A trapped atom with Weyl spin–orbit coupling

A spin-½ particle in three continuum dimensions has H = ½p² + ½r² + σ·p + 0.1σ·L, with Pauli matrices σ and ħ = m = 1. Enclose E, the second level of total angular momentum J = 1/2.

Bounds, including intermediate ones, are rounded outwards (lower ones down, upper ones up). Relative gaps and percentages come from the printed numbers.

The oscillator states (n, ℓ) in this sector have ℓ = 0 or 1, and energy 2n + ℓ + 3/2. On them σ·L = 0 and −2. The term in σ·p joins (n, 0) to (n, 1), with the squared element (n + 3/2), and (n, 1) to (n + 1, 0), with (n + 1). The sector is a chain with energies aᵢ and bonds bᵢ from i to i + 1:
i | n, ℓ | aᵢ | bᵢ²
0 | 0, 0 | 1.5 | 1.5
1 | 0, 1 | 2.3 | 1
2 | 1, 0 | 3.5 | 2.5
3 | 1, 1 | 4.3 | 2
4 | 2, 0 | 5.5 | 3.5
5 | 2, 1 | 6.3 | 3
6 | 3, 0 | 7.5 | 4.5
7 | 3, 1 | 8.3 | 4
8 | 4, 0 | 9.5 | 5.5
9 | 4, 1 | 10.3 | 5
10 | 5, 0 | 11.5 | 6.5
11 | 5, 1 | 12.3 | 6

Cutting the chain gives upper bounds. For lower bounds, Cauchy–Schwarz trades each bond b of the tail for shifts −w and −b²/w of its two sites. If the tail then stays above ε, there are at most as many levels below ε as negative pivots dᵢ = aᵢ − ε − bᵢ²/dᵢ₊₁.

Keep 5 sites, with w alternating between 0.92 and 0.64 from b₄ on. Site 5 becomes 6.3 − 0.64 − 3.5/0.92 ≥ 1.855, and site 6 becomes 7.5 − 0.92 − 3/0.64 ≥ 1.892. Every two sites these rise by 0.91 and 0.44. At ε = 1.843:
  d₄ = 3.657 − 0.92 ≈ 2.737
  d₃ = 2.457 − 2/2.737 ≈ 1.726273
  d₂ = 1.657 − 2.5/1.726273 ≈ 0.208793
  d₁ = 0.457 − 1/0.208793 ≈ −4.3324
  d₀ = −0.343 + 1.5/4.3324 ≈ 0.0032
With one negative pivot, E ≥ 1.843. The plain cut at ε = 1.902 has
  d₄ = 3.598
  d₃ = 2.398 − 2/3.598 ≈ 1.8421356
  d₂ = 1.598 − 2.5/1.8421356 ≈ 0.2408795
  d₁ = 0.398 − 1/0.2408795 ≈ −3.7535
  d₀ = −0.402 + 1.5/3.7535 ≈ −0.0024
With two negative pivots, E ≤ 1.902.

Keep 10 sites, with w alternating between 0.56 and 0.66 from b₉ on. Site 10 becomes 11.5 − 0.66 − 5/0.56 ≥ 1.9114285, and site 11 becomes 12.3 − 0.56 − 6.5/0.66 ≥ 1.8915151. Every two sites these rise by 0.21 and 0.48. At ε = 1.8444261:
  d₉ = 8.4555739 − 0.56 ≈ 7.8956
  d₈ = 7.6555739 − 5.5/7.8956 ≈ 6.95898
  d₇ = 6.4555739 − 4/6.95898 ≈ 5.880777
  d₆ = 5.6555739 − 4.5/5.880777 ≈ 4.8903689
  d₅ = 4.4555739 − 3/4.8903689 ≈ 3.84212325
  d₄ = 3.6555739 − 3.5/3.84212325 ≈ 2.74461926
  d₃ = 2.4555739 − 2/2.74461926 ≈ 1.726875377
  d₂ = 1.6555739 − 2.5/1.726875377 ≈ 0.207872443
  d₁ = 0.4555739 − 1/0.207872443 ≈ −4.35506856
  d₀ = −0.3444261 + 1.5/4.35506856 ≈ 0.00000017
With one negative pivot, E ≥ 1.8444261. The plain cut at ε = 1.8444274 has
  d₉ = 8.4555726
  d₈ = 7.6555726 − 5.5/8.45557 ≈ 7.005114
  d₇ = 6.4555726 − 4/7.005114 ≈ 5.88456119
  d₆ = 5.6555726 − 4.5/5.88456119 ≈ 4.890859675
  d₅ = 4.4555726 − 3/4.890859675 ≈ 3.842183503
  d₄ = 3.6555726 − 3.5/3.842183503 ≈ 2.744632246
  d₃ = 2.4555726 − 2/2.744632246 ≈ 1.726877525
  d₂ = 1.6555726 − 2.5/1.726877525 ≈ 0.207872943
  d₁ = 0.4555726 − 1/0.207872943 ≈ −4.3550583
  d₀ = −0.3444274 + 1.5/4.3550583 ≈ −0.00000032
With two negative pivots, E ≤ 1.8444274.

In exact arithmetic, with gaps relative to the oscillator energy 1:
sites | first w | lower | upper | relative gap | seconds
2 | 1.2 | 1.2 | 3.2 | 2.0 | 0.02
3 | 1.6 | 1.74 | 2.59 | 0.85 | 0.03
4 | 0.74 | 1.84 | 2.06 | 0.22 | 0.03
5 | 0.92 | 1.843 | 1.902 | 0.059 | 0.03
6 | 0.62 | 1.844 | 1.855 | 0.011 | 0.03
8 | 0.58 | 1.84442 | 1.84459 | 1.7e-4 | 0.04
10 | 0.56 | 1.8444261 | 1.8444274 | 1.3e-6 | 0.03
12 | 0.55 | 1.8444261435 | 1.8444261485 | 5.0e-9 | 0.03

The eigenstate's weights on sites 0 to 9 are about 0.20155, 0.01594, 0.36889, 0.30925, 0.08211, 0.01947, 0.00244, 3.2e-4, 2.6e-5 and 2.3e-6 (uncertified). Second-order perturbation theory from site 1 gives 2.3 + 1.5/0.8 − 1/1.2 ≈ 3.342, which is above the best upper bound by 150% of 1.

The lowest level at four values of J:
J | without σ·p | lower | upper
1/2 | 1.5 | 0.44583 | 0.44584
3/2 | 2.6 | 1.11755 | 1.11756
5/2 | 3.7 | 1.84310 | 1.84311
7/2 | 4.8 | 2.60045 | 2.60046
Of these, J = 1/2 is the lowest.